Two electrons around a nucleus of mass 5, L = 1 with even parity, symmetric: for which nuclear charges is there provably no bound state?

Electrons 1 and 2 move around a nucleus of mass 5, particle 3, whose charge Z > 0 need not be whole. Masses are in units of the electron's. The distances of 1 and 2 from the nucleus are a and b, and from each other u. ∇ acts on the coordinates of all three, each scaled by the square root of its mass, and the centre of mass is at rest. E is the bottom of the spectrum for states with orbital angular momentum 1 and even parity whose spatial wave function is symmetric in 1 and 2. In units of 1/Z bohr and Z² hartree, with λ = 1/Z,
  H = −∇²/2 + V, with V = −1/a − 1/b + λ/u.
With electron 2 in its lowest p orbital (this symmetry rules out an s orbital) and electron 1 far away, the energy is E₀ = −5/48, so E ≤ E₀. The task is to prove that E = E₀, so that nothing lies below this threshold, for as small a λ as possible, and without a basis set. For λ < 1 the far particle feels a net Coulomb attraction, which always binds it, so no proof can pass λ = 1. Variational calculations at six values of λ > 1 find no bound state (computed).

The configurations are |a − b| ≤ u ≤ a + b. The cosines of the triangle's angles at 1, 2 and 3 are c₁ = (a² + u² − b²)/(2au), c₂ = (b² + u² − a²)/(2bu) and c = (a² + b² − u²)/(2ab). The Cartesian coordinates x₁, y₁, x₂, y₂ are measured from 3. If E < E₀, the lowest state with angular momentum 0 about the z axis is unique and has no nodes beyond those that its symmetry forces, so it is χ times a function of a, b and u that is symmetric in a and b, where χ = (x₁y₂ − y₁x₂)(a² − b²). As ∇²χ = 0, ∇²(χf) = χΔf, where Δf = ∇²f + 2∇χ·∇f/χ. Then
  |∇a|² = 6/5, |∇b|² = 6/5, |∇u|² = 2, ∇a·∇b = c/5, ∇a·∇u = c₁, ∇b·∇u = c₂, Δa = 24/(5a) + 4(1.2a − 0.2bc)/(a² − b²), Δb = 24/(5b) + 4(0.2ac − 1.2b)/(a² − b²), Δu = 12/u.

The local energy of φ = χ exp(−S₀ − S) is
  W = Hφ/φ = V + Δ(S₀ + S)/2 − |∇(S₀ + S)|²/2.
For any state ψ of this form, integration by parts gives ⟨ψ|H − W|ψ⟩ = ∫|∇ψ − ψ∇φ/φ|²/2 ≥ 0, so E ≥ inf W (Barta's inequality), and φ need not be normalizable. Here S must be finite inside the region. It may have cusps, but no kink across a surface, which would add a delta function to W. There is nothing to spare far away, so as a → ∞, φ must decay in b exactly as the orbital does, as exp(−5b/12). So fix S₀ = 5ab/(12(a + b)), which does that for either electron, and allow only terms in S that do not disturb it. Write
  u(W − E₀) = M + λ,
where M does not depend on λ. Then E = E₀ whenever λ ≥ −inf M. M is concave in the coefficients of S, so optimizing them is a convex problem with one constraint for each configuration, and only a few constraints are active. Adding a multiple of f to S changes M at the rate u(Δf/2 − ∇(S₀ + S)·∇f). It can raise the best bound by at most its coefficient times the sum of these rates, weighted by the active constraints' Lagrange multipliers. Limits are for ε → 0⁺. Where M diverges, the constraint is that its leading coefficient is not negative, and the rates are those of that coefficient. The rates use the printed coefficients. Multipliers and optimized values are only computed. The multipliers add up to 1, apart from those where M diverges, and negligible ones are left out. “Proved” means that M ≥ the bound, with its denominators cleared, was verified rigorously for all configurations by Bernstein subdivision. Proved bounds on M are rounded down, and the final limit on Z is rounded to the safe side.

With S = 0,
  M = −u/a − u/b + 5u/48 + u(13a² − 18ab + 13b² − u²)/(12ab(a + b)) − 5u(6a⁴ + a³b + ab³ − abu² + 6b⁴)/(288(a + b)⁴).
Start with S = α ln(10 + a + b).
With α = 3, M ≥ −1.62 is proved, which covers λ ≥ 1.62.
At the optimum, the active constraints are:
  (1) a = 1/ε + 4.1, b = 4.1, u = 1/ε (particle 1 far away, in line on the same side of 3): M → α/492 − 13/8, multiplier 0.991
  (2) a = 5, b = 5, u = 10 (in line on opposite sides of 3): M = −α²/40 + 541α/1200 − 3149/1152, multiplier 0.009

Each new term comes from a scan of simple ones, whose constants, like that in the starting S, are sized from a computed bound state of a related system. Every candidate in turn is added, with all the coefficients roughly optimized, and one is picked by how much it narrows the gap to λ = 1, with a penalty for a long Δf. The other candidates shown are sampled afterwards, favouring those that gain, but leaving out any that beat it or nearly tie. Pairs of the candidates shown are tried too, though some may be skipped. A pair is kept only if it looks clearly better than those tried that include the term picked and have no tiny coefficient. The search also tries dropping a term that it added earlier, or changing any constant in it. These tries are reported only when they are adopted.

Round 1. About 70 candidates are tried for a term βf, including these:
  f = ln(10 + u), Δf = 12/(u(10 + u)) − 2/(10 + u)².
  f = ab/(500 + a² + b²), Δf = (6750000a² + 6750000b² − 750000u² + 26000a⁴ − 56000a²b² − 2000a²u² + 26000b⁴ − 2000b²u² + 25a⁶ − 85a⁴b² − a⁴u² − 85a²b⁴ − 10a²b²u² + 25b⁶ − b⁴u²)/(5ab(500 + a² + b²)³).
  f = (a² + b² − u²)/(10 + a + b)³.
  f = 1/(10 + u), Δf = 4/(10 + u)³ − 12/(u(10 + u)²).
  f = ln(1000 + (a − b)²).
  f = ab/(10 + a + b)³.
With all the coefficients optimized again:
  f | rates at (1), (2) | weighted sum | best β | bound
  ln(10 + u) | 0.42, 0.021 | 0.42 | 0.42 | −1.50
  ab/(500 + a² + b²) | 0.085, 0.017 | 0.084 | 1.1 | −1.59
  (a² + b² − u²)/(10 + a + b)³ | 0, 0.018 | 0.00016 | no gain (meaning under about 1% of what is left to gain)
  1/(10 + u) | 0, 0.00021 | 0.0000019 | no gain
  ln(1000 + (a − b)²) | −0.34, 0.084 | −0.34 | −0.71 | −1.54
  ab/(10 + a + b)³ | 0, −0.0019 | −0.000017 | no gain
Keep ln(10 + u), so that S = α ln(10 + a + b) + β ln(10 + u).
With β = 0.4 and α = 4, M ≥ −1.51 is proved, which covers λ ≥ 1.51.
At the optimum, the active constraints are:
  (1) a = 118.75, b = 4.75, u = 123.5 (in line on opposite sides of 3): multiplier 0.52
  (2) a = 1/ε + 4.8, b = 4.8, u = 1/ε (particle 1 far away, in line on the same side of 3): M → −α/12 + 5β/12 − 4/3, multiplier 0.48

Round 2. About 60 candidates are tried for a term γf, including these:
  f = (a − b)²/(10 + u)².
  f = a²b²/(a + b)³, Δf = 2(31a⁴ − 7a³b − 46a²b² − a²u² − 7ab³ − 5abu² + 31b⁴ − b²u²)/(5(a + b)⁵).
  f = a²b²/(30 + a + b)³.
  f = 1/(10 + a + b), Δf = −24/(5a(10 + a + b)²) − 24/(5b(10 + a + b)²) − 4(1.2a − 0.2bc)/((10 + a + b)²(a² − b²)) − 4(0.2ac − 1.2b)/((10 + a + b)²(a² − b²)) + 4(6 + c)/(5(10 + a + b)³).
With all the coefficients optimized again:
  f | rates at (1), (2) | weighted sum | best γ | bound
  (a − b)²/(10 + u)² | 0.72, −1 | −0.11 | no gain
  a²b²/(a + b)³ | 0.91, 1.2 | 1.0 | 0.065 | −1.47
  a²b²/(30 + a + b)³ | 0.50, 1.2 | 0.84 | 0.17 | −1.45
  1/(10 + a + b) | −0.00052, 0 | −0.00027 | no gain
Keep a²b²/(30 + a + b)³, so that S = α ln(10 + a + b) + β ln(10 + u) + γa²b²/(30 + a + b)³.
With γ = 0.2, β = 0.2 and α = 3.8, M ≥ −1.46 is proved, which covers λ ≥ 1.46.
At the optimum, the active constraints are:
  (1) a = 19.8, b = 4.8, u = 24.6 (in line on opposite sides of 3): multiplier 0.66
  (2) a = 1/ε + 6.1, b = 6.1, u = 1/ε (particle 1 far away, in line on the same side of 3): M → −139α/732 + 5β/12 − γ/10 − 19/24, multiplier 0.31
  (3) a = 1/ε + 6.2, b = 6.2, u = 1/ε (particle 1 far away, in line on the same side of 3): M → −73α/372 + 5β/12 − γ/5 − 3/4, multiplier 0.03

Round 3. About 60 candidates are tried for a term δf, including these:
  f = 1/(10 + u).
  f = ab/(10 + a + b)³.
  f = ab/(10 + a + b)².
  f = ab(a² + b² − u²)/(30 + a + b)³.
  f = ln(200 + a² + b²), Δf = 4(8400 + 35a² + 35b² + u²)/(5(200 + a² + b²)²).
  f = (a² + b² − u²)/(10 + a + b)³.
With all the coefficients optimized again:
  f | rates at (1), (2), (3) | weighted sum | best δ | bound
  1/(10 + u) | 0.0069, 0, 0 | 0.0046 | 26 | −1.38
  ab/(10 + a + b)³ | −0.0011, 0, 0 | −0.00073 | −76 | −1.42
  ab/(10 + a + b)² | −0.024, −0.11, −0.11 | −0.053 | −4.9 | −1.28
  ab(a² + b² − u²)/(30 + a + b)³ | 0.24, −5, −5.2 | −1.5 | −0.024 | −1.41
  ln(200 + a² + b²) | 0.32, −0.17, −0.17 | 0.15 | 1.5 | −1.34
  (a² + b² − u²)/(10 + a + b)³ | 0.016, 0, 0 | 0.011 | 13 | −1.33
Keep ab/(10 + a + b)², so that S = α ln(10 + a + b) + β ln(10 + u) + γa²b²/(30 + a + b)³ + δab/(10 + a + b)².
With δ = −5, γ = 0.4, β = 0.5 and α = 5.9, M ≥ −1.29 is proved, which covers λ ≥ 1.29.
At the optimum, the active constraints are:
  (1) a = 90.2, b = 4, u = 87.4 (45° apart as seen from 3): multiplier 0.39
  (2) a = 38.45, b = 4.45, u = 42.9 (in line on opposite sides of 3): multiplier 0.26
  (3) a = 49, b = 4.3, u = 51.6 (125° apart as seen from 3): multiplier 0.24
  (4) a = 1/ε + 9.5, b = 9.5, u = 1/ε (particle 1 far away, in line on the same side of 3): M → −377α/1140 + 5β/12 − 7γ/2 − 47δ/190 + 5/8, multiplier 0.11

Round 4. Try other constants in the term a²b²/(30 + a + b)³, written as a²b²/(k + a + b)³:
  k = 5: −1.220
  k = 10: −1.185
  k = 100: −1.391
  k = 200: −1.430
Keep k = 10, so that S = α ln(10 + a + b) + β ln(10 + u) + γa²b²/(10 + a + b)³ + δab/(10 + a + b)².
With δ = −5.6, γ = 0.41, β = 0.36 and α = 5.6, M ≥ −1.19 is proved, which covers λ ≥ 1.19.
At the optimum, the active constraints are:
  (1) a = 20.4, b = 5.5, u = 25.9 (in line on opposite sides of 3): multiplier 0.59
  (2) a = 161.3, b = 4.3, u = 157 (in line on the same side of 3): multiplier 0.41
  (3) a = 1/ε² + 1/ε, b = 1/ε, u = 1/ε² (both far away, in line on the same side of 3): εM → 5/12 − γ, multiplier 0.43
  (4) a = 1/ε + ε, b = ε, u = 1/ε (particle 2 at 3, particle 1 far away, in line on the same side of 3): εM → 2.4α + 2.4δ, multiplier 0.0039

Round 5. About 60 candidates are tried for a term ηf, including these:
  f = ab/(10 + a + b)³.
  f = ln(2000 + a² + b²), Δf = 4(84000 + 35a² + 35b² + u²)/(5(2000 + a² + b²)²).
  f = ln(20 + u), Δf = 12/(u(20 + u)) − 2/(20 + u)².
  f = a²b²/(100 + a + b)⁴.
  f = u/(30 + a + b), Δf = 12/(u(30 + a + b)) − 2(c₁ + c₂)/(30 + a + b)² − 24u/(5a(30 + a + b)²) − 24u/(5b(30 + a + b)²) − 4u(1.2a − 0.2bc)/((30 + a + b)²(a² − b²)) − 4u(0.2ac − 1.2b)/((30 + a + b)²(a² − b²)) + 4u(6 + c)/(5(30 + a + b)³).
  f = u/(10 + a + b)².
With all the coefficients optimized again:
  f | rates at (1), (2), (3), (4) | weighted sum | best η | bound
  ab/(10 + a + b)³ | −0.0013, 0.00017, 0, 0 | −0.00070 | −63 | −1.162
  ln(2000 + a² + b²) | 0.059, −0.17, 0, 0 | −0.035 | −1.9 | −1.150
  ln(20 + u) | −0.21, 0.36, 0, 0 | 0.024 | 4.9 | −1.134
  a²b²/(100 + a + b)⁴ | 0.000014, 0.0012, 0, 0 | 0.00050 | 22 | −1.177
  u/(30 + a + b) | −0.18, 0.37, 0, −2.4 | 0.036 | 0.93 | −1.166
  u/(10 + a + b)² | −0.0083, 0.0027, 0, 0 | −0.0038 | −12 | −1.148
Keep ln(20 + u), so that S = α ln(10 + a + b) + β ln(10 + u) + γa²b²/(10 + a + b)³ + δab/(10 + a + b)² + η ln(20 + u).
With η = 5, δ = −5, γ = 0.41, β = −4.073 and α = 5.15, M ≥ −1.141 is proved, which covers λ ≥ 1.141.
At the optimum, the active constraints are:
  (1) a = 58.5, b = 4.5, u = 58.3 (85° apart as seen from 3): multiplier 0.85
  (2) a = 53.8, b = 4.2, u = 52.4 (68° apart as seen from 3): multiplier 0.11
  (3) a = 142.7, b = 4.7, u = 147.4 (in line on opposite sides of 3): multiplier 0.02
  (4) a = 1/ε + 45, b = 45, u = 1/ε + 90 (particle 1 far away, in line on opposite sides of 3): M → −109α/300 − 5β/12 − 39γ − 67δ/150 − 5η/12 + 181/12, multiplier 0.02

Round 6. Try other constants in the term a²b²/(10 + a + b)³, written as a²b²/(k + a + b)³:
  k = 2: −1.153
  k = 5: −1.109
  k = 30: −1.259
  k = 50: −1.319
Keep k = 5, so that S = α ln(10 + a + b) + β ln(10 + u) + γa²b²/(5 + a + b)³ + δab/(10 + a + b)² + η ln(20 + u).
With η = 5, δ = −5.2, γ = 0.416, β = −4.1 and α = 5.2, M ≥ −1.113 is proved, which covers λ ≥ 1.113.
At the optimum, the active constraints are:
  (1) a = 59, b = 5.6, u = 59.5 (92° apart as seen from 3): multiplier 0.514
  (2) a = 44.6, b = 4.8, u = 39.8 (in line on the same side of 3): multiplier 0.22
  (3) a = 9.05, b = 8.65, u = 17.7 (in line on opposite sides of 3): multiplier 0.2
  (4) a = 1/ε + 5.95, b = 5.95, u = 1/ε + 11.9 (particle 1 far away, in line on opposite sides of 3): M → −19α/1428 − 5β/12 + γ/20 − 23δ/238 − 5η/12 − 19/16, multiplier 0.06
  (5) a = 1/ε + 2.5, b = 2.5, u = 1/ε + 5 (particle 1 far away, in line on opposite sides of 3): M → 163α/300 − 5β/12 + 7γ/2 + 23δ/50 − 5η/12 − 21/8, multiplier 0.006
  (6) a = 1/ε + ε, b = ε, u = 1/ε (particle 2 at 3, particle 1 far away, in line on the same side of 3): εM → 2.4α + 2.4δ, multiplier 0.019

Round 7. About 55 candidates are tried for a term ζf, including these:
  f = a²b²/(10 + a + b)⁴.
  f = ln(200 + a² + b²).
  f = u²/(100 + a + b)².
  f = ab(a² + b² − u²)/(100 + a + b)³.
  f = 1/(30 + a + b), Δf = −24/(5a(30 + a + b)²) − 24/(5b(30 + a + b)²) − 4(1.2a − 0.2bc)/((30 + a + b)²(a² − b²)) − 4(0.2ac − 1.2b)/((30 + a + b)²(a² − b²)) + 4(6 + c)/(5(30 + a + b)³).
With all the coefficients optimized again:
  f | rates at (1), (2), (3), (4), (5), (6) | weighted sum | best ζ | bound
  a²b²/(10 + a + b)⁴ | −0.00074, 0.0027, −0.0085, 0, 0, 0 | −0.0015 | −1.1 | −1.108
  ln(200 + a² + b²) | −0.026, −0.14, 0.31, 0.17, 0.17, 0 | 0.029 | 0.39 | −1.103
  u²/(100 + a + b)² | 0.00054, 0.075, −0.0091, −0.81, −1.9, −4.8 | −0.14 | −0.27 | −1.093
  ab(a² + b² − u²)/(100 + a + b)³ | 0.013, −0.071, 0.010, 4.7, −2.2, 0 | 0.26 | no gain
  1/(30 + a + b) | 0.00069, 0.00086, −0.00049, 0, 0, 0 | 0.00045 | 100 | −1.084
Keep 1/(30 + a + b), so that S = α ln(10 + a + b) + β ln(10 + u) + γa²b²/(5 + a + b)³ + δab/(10 + a + b)² + η ln(20 + u) + ζ/(30 + a + b).
With ζ = 100, η = 5, δ = −6.1, γ = 0.41, β = −4 and α = 6.25, M ≥ −1.091 is proved, which covers λ ≥ 1.091.

In all, S = 6.25 ln(10 + a + b) − 4 ln(10 + u) + 0.41a²b²/(5 + a + b)³ − 6.1ab/(10 + a + b)² + 5 ln(20 + u) + 100/(30 + a + b)
proves that no such state lies below the threshold if Z ≤ 0.916.